Staging in an intercalation compound, with V₃, V₄, V₅, V₆, V₇, W and μ

Each gallery of an infinite layered host is empty or full, n = 0 or 1, and full galleries must be at least 3 apart. The energy is the sum over i of w = V₃nᵢ₋₃nᵢ + V₄nᵢ₋₄nᵢ + V₅nᵢ₋₅nᵢ + V₆nᵢ₋₆nᵢ + V₇nᵢ₋₇nᵢ + Wnᵢ₋₆nᵢ₋₃nᵢ − μnᵢ. Bound the least energy per gallery, E₀, over all sequences, for (V₃, V₄, V₅, V₆, V₇, W, μ) = (9, 2, −4, −5, 2, 1, 18), (2, 1, 1, 2, 1, −1, 9) and (2, 2, 2, 1, −2, 1, 2).

A sequence is a walk v → v′ on 19 states, the last seven symbols, and w(x) is the cost of appending x, with × if that is forbidden. For any function u, u(v′) − u(v) telescopes, so E₀ ≥ min [w + u(v′) − u(v)] over all steps. Any cycle's mean cost is an upper bound, and the best u reaches the minimum mean cycle.

For (9, 2, −4, −5, 2, 1, 18), no step is cheaper than appending 1 to 0100000, so E₀ ≥ −5 − 18 = −23. Let fₖ(v) = min [w + fₖ₋₁(v′)], with f₀ = 0, be the least cost of k steps from v.

v | w(0) | w(1) | f₁ | f₂ | f₃ | f₄
0000000 | 0 | −18 | −18 | −18 | −18 | −27
0000001 | 0 | × | 0 | 0 | −9 | −16
0000010 | 0 | × | 0 | −9 | −16 | −22
0000100 | 0 | −9 | −9 | −16 | −22 | −23
0001000 | 0 | −16 | −16 | −22 | −23 | −23
0001001 | 0 | × | 0 | 0 | −13 | −14
0010000 | 0 | −22 | −22 | −23 | −23 | −31
0010001 | 0 | × | 0 | 0 | −7 | −16
0010010 | 0 | × | 0 | −13 | −14 | −22
0100000 | 0 | −23 | −23 | −23 | −23 | −32
0100001 | 0 | × | 0 | 0 | −9 | −16
0100010 | 0 | × | 0 | −7 | −16 | −22
0100100 | 0 | −13 | −13 | −14 | −22 | −26
1000000 | 0 | −16 | −16 | −18 | −18 | −25
1000001 | 0 | × | 0 | 0 | −9 | −16
1000010 | 0 | × | 0 | −9 | −16 | −22
1000100 | 0 | −7 | −7 | −16 | −22 | −23
1001000 | 0 | −14 | −14 | −22 | −23 | −23
1001001 | 0 | × | 0 | 0 | −13 | −14

Cutting the walk into free pieces of k steps gives E₀ ≥ min fₖ/k = −23, −23/2, −23/3, −8. Karp's algorithm finds the cycle (00001), which gives E₀ ≤ −22/5, leaving gaps of 423%, 161%, 74%, 82%. Gaps are relative to the full range of the energy per gallery, from the minimum to the maximum mean cycle, 22/5. Take u = min [fₖ + (22/5)k] over k = 0 to 4. Then no excess Δ = w + u(v′) − u(v) + 22/5 is negative:

v | u | Δ(0) | Δ(1)
0000000 | −68/5 | 22/5 | 0
0000001 | 0 | 0 | ×
0000010 | −22/5 | 0 | ×
0000100 | −44/5 | 0 | 21/5
0001000 | −66/5 | 0 | 8/5
0001001 | 0 | 0 | ×
0010000 | −88/5 | 17/5 | 0
0010001 | 0 | 0 | ×
0010010 | −22/5 | 0 | ×
0100000 | −93/5 | 57/5 | 0
0100001 | 0 | 0 | ×
0100010 | −22/5 | 0 | ×
0100100 | −44/5 | 0 | 1/5
1000000 | −58/5 | 12/5 | 0
1000001 | 0 | 0 | ×
1000010 | −22/5 | 0 | ×
1000100 | −44/5 | 0 | 31/5
1001000 | −66/5 | 0 | 18/5
1001001 | 0 | 0 | ×

Δ vanishes along 0100001 → 1000010 → 0000100 → 0001000 → 0010000 → 0100001, which repeats (00001), which is stage 5, so E₀ = (V₅ − μ)/5 = −22/5. No other cycle ties. A cheapest fault, …(00001) 000100001 (00001)…, pays 8/5 on 0001000 → 0010001. Now vary μ alone. As E₀ is concave, certificates at the crossings and limits (not shown) prove the whole table.

a ground state | E₀ | range
(0) | 0 | μ ≤ −5
(000001) | (−5 − μ)/6 | −5 ≤ μ ≤ 1
(00001) | (−4 − μ)/5 | 1 ≤ μ ≤ 37/2
(001) | (5 − μ)/3 | μ ≥ 37/2

For (2, 1, 1, 2, 1, −1, 9), no step is cheaper than appending 1 to 0000000, so E₀ ≥ −9.

v | w(0) | w(1) | f₁ | f₂ | f₃ | f₄
0000000 | 0 | −9 | −9 | −9 | −9 | −16
0000001 | 0 | × | 0 | 0 | −7 | −8
0000010 | 0 | × | 0 | −7 | −8 | −8
0000100 | 0 | −7 | −7 | −8 | −8 | −13
0001000 | 0 | −8 | −8 | −8 | −8 | −14
0001001 | 0 | × | 0 | 0 | −6 | −7
0010000 | 0 | −8 | −8 | −8 | −8 | −15
0010001 | 0 | × | 0 | 0 | −6 | −8
0010010 | 0 | × | 0 | −6 | −7 | −8
0100000 | 0 | −7 | −7 | −8 | −9 | −14
0100001 | 0 | × | 0 | 0 | −7 | −8
0100010 | 0 | × | 0 | −6 | −8 | −8
0100100 | 0 | −6 | −6 | −7 | −8 | −12
1000000 | 0 | −8 | −8 | −9 | −9 | −15
1000001 | 0 | × | 0 | 0 | −7 | −8
1000010 | 0 | × | 0 | −7 | −8 | −8
1000100 | 0 | −6 | −6 | −8 | −8 | −12
1001000 | 0 | −7 | −7 | −8 | −8 | −13
1001001 | 0 | × | 0 | 0 | −6 | −7

So E₀ ≥ min fₖ/k = −9, −9/2, −3, −4. Karp's algorithm finds the cycle (001), which gives E₀ ≤ −2, leaving gaps of 350%, 125%, 50%, 100%. Gaps are relative to the full range, 2. Take u = min [fₖ + 2k] over k = 0 to 4. Then no excess Δ = w + u(v′) − u(v) + 2 is negative:

v | u | Δ(0) | Δ(1)
0000000 | −8 | 2 | 0
0000001 | −1 | 0 | ×
0000010 | −3 | 0 | ×
0000100 | −5 | 1 | 0
0001000 | −6 | 1 | 0
0001001 | 0 | 0 | ×
0010000 | −7 | 3 | 0
0010001 | 0 | 0 | ×
0010010 | −2 | 0 | ×
0100000 | −6 | 1 | 0
0100001 | −1 | 0 | ×
0100010 | −2 | 0 | ×
0100100 | −4 | 1 | 0
1000000 | −7 | 1 | 0
1000001 | −1 | 0 | ×
1000010 | −3 | 0 | ×
1000100 | −4 | 0 | 0
1001000 | −5 | 0 | 0
1001001 | 0 | 0 | ×

Δ vanishes along 1001001 → 0010010 → 0100100 → 1001001, which repeats (001), which is stage 3, so E₀ = (V₃ + V₆ + W − μ)/3 = −2. The only other such cycle, (0001), shares no state with it, so there is no residual entropy. Now vary μ alone.

a ground state | E₀ | range
(0) | 0 | μ ≤ 0
(00000001) | −μ/8 | 0 ≤ μ ≤ 2
(0001) | (1 − μ)/4 | 2 ≤ μ ≤ 9
(001) | (3 − μ)/3 | μ ≥ 9

For (2, 2, 2, 1, −2, 1, 2), no step is cheaper than appending 1 to 1000000, so E₀ ≥ −2 − 2 = −4.

v | w(0) | w(1) | f₁ | f₂ | f₃ | f₄ | f₅ | f₆
0000000 | 0 | −2 | −2 | −2 | −2 | −2 | −2 | −2
0000001 | 0 | × | 0 | 0 | 0 | 0 | 0 | −1
0000010 | 0 | × | 0 | 0 | 0 | 0 | −1 | −4
0000100 | 0 | 0 | 0 | 0 | 0 | −1 | −4 | −4
0001000 | 0 | 0 | 0 | 0 | −1 | −4 | −4 | −4
0001001 | 0 | × | 0 | 0 | 0 | −2 | −2 | −2
0010000 | 0 | 0 | 0 | −1 | −4 | −4 | −4 | −4
0010001 | 0 | × | 0 | 0 | −2 | −2 | −2 | −2
0010010 | 0 | × | 0 | 0 | −2 | −2 | −2 | −4
0100000 | 0 | −1 | −1 | −4 | −4 | −4 | −4 | −4
0100001 | 0 | × | 0 | 0 | 0 | 0 | 0 | −1
0100010 | 0 | × | 0 | −2 | −2 | −2 | −2 | −4
0100100 | 0 | 2 | 0 | −2 | −2 | −2 | −4 | −4
1000000 | 0 | −4 | −4 | −4 | −4 | −4 | −4 | −4
1000001 | 0 | × | 0 | 0 | 0 | 0 | 0 | −1
1000010 | 0 | × | 0 | 0 | 0 | 0 | −1 | −4
1000100 | 0 | −2 | −2 | −2 | −2 | −2 | −4 | −4
1001000 | 0 | −2 | −2 | −2 | −2 | −4 | −4 | −4
1001001 | 0 | × | 0 | 0 | 0 | −2 | −2 | −2

So E₀ ≥ min fₖ/k = −4, −2, −4/3, −1, −4/5, −2/3. Karp's algorithm finds the cycle (0000001), which gives E₀ ≤ −4/7, leaving gaps of 277%, 115%, 62%, 35%, 18%, 7.7%. Gaps are relative to the full range, 26/21. Take u = min [fₖ + (4/7)k] over k = 0 to 6. Then no excess Δ = w + u(v′) − u(v) + 4/7 is negative:

v | u | Δ(0) | Δ(1)
0000000 | −10/7 | 4/7 | 0
0000001 | 0 | 0 | ×
0000010 | −4/7 | 0 | ×
0000100 | −8/7 | 0 | 12/7
0001000 | −12/7 | 0 | 2
0001001 | 0 | 0 | ×
0010000 | −16/7 | 0 | 20/7
0010001 | −2/7 | 0 | ×
0010010 | −4/7 | 0 | ×
0100000 | −20/7 | 0 | 17/7
0100001 | 0 | 0 | ×
0100010 | −6/7 | 0 | ×
0100100 | −8/7 | 0 | 26/7
1000000 | −24/7 | 18/7 | 0
1000001 | 0 | 0 | ×
1000010 | −4/7 | 0 | ×
1000100 | −10/7 | 2/7 | 0
1001000 | −12/7 | 0 | 0
1001001 | 0 | 0 | ×

Δ vanishes along 0000001 → 0000010 → 0000100 → 0001000 → 0010000 → 0100000 → 1000000 → 0000001, which repeats (0000001), which is stage 7, so E₀ = (V₇ − μ)/7 = −4/7. The only other such cycle, (0001001), shares no state with it, so there is no residual entropy. Now vary μ alone.

a ground state | E₀ | range
(0) | 0 | μ ≤ −2
(0000001) | (−2 − μ)/7 | −2 ≤ μ ≤ 2
(0001001) | −2μ/7 | 2 ≤ μ ≤ 28
(001) | (4 − μ)/3 | μ ≥ 28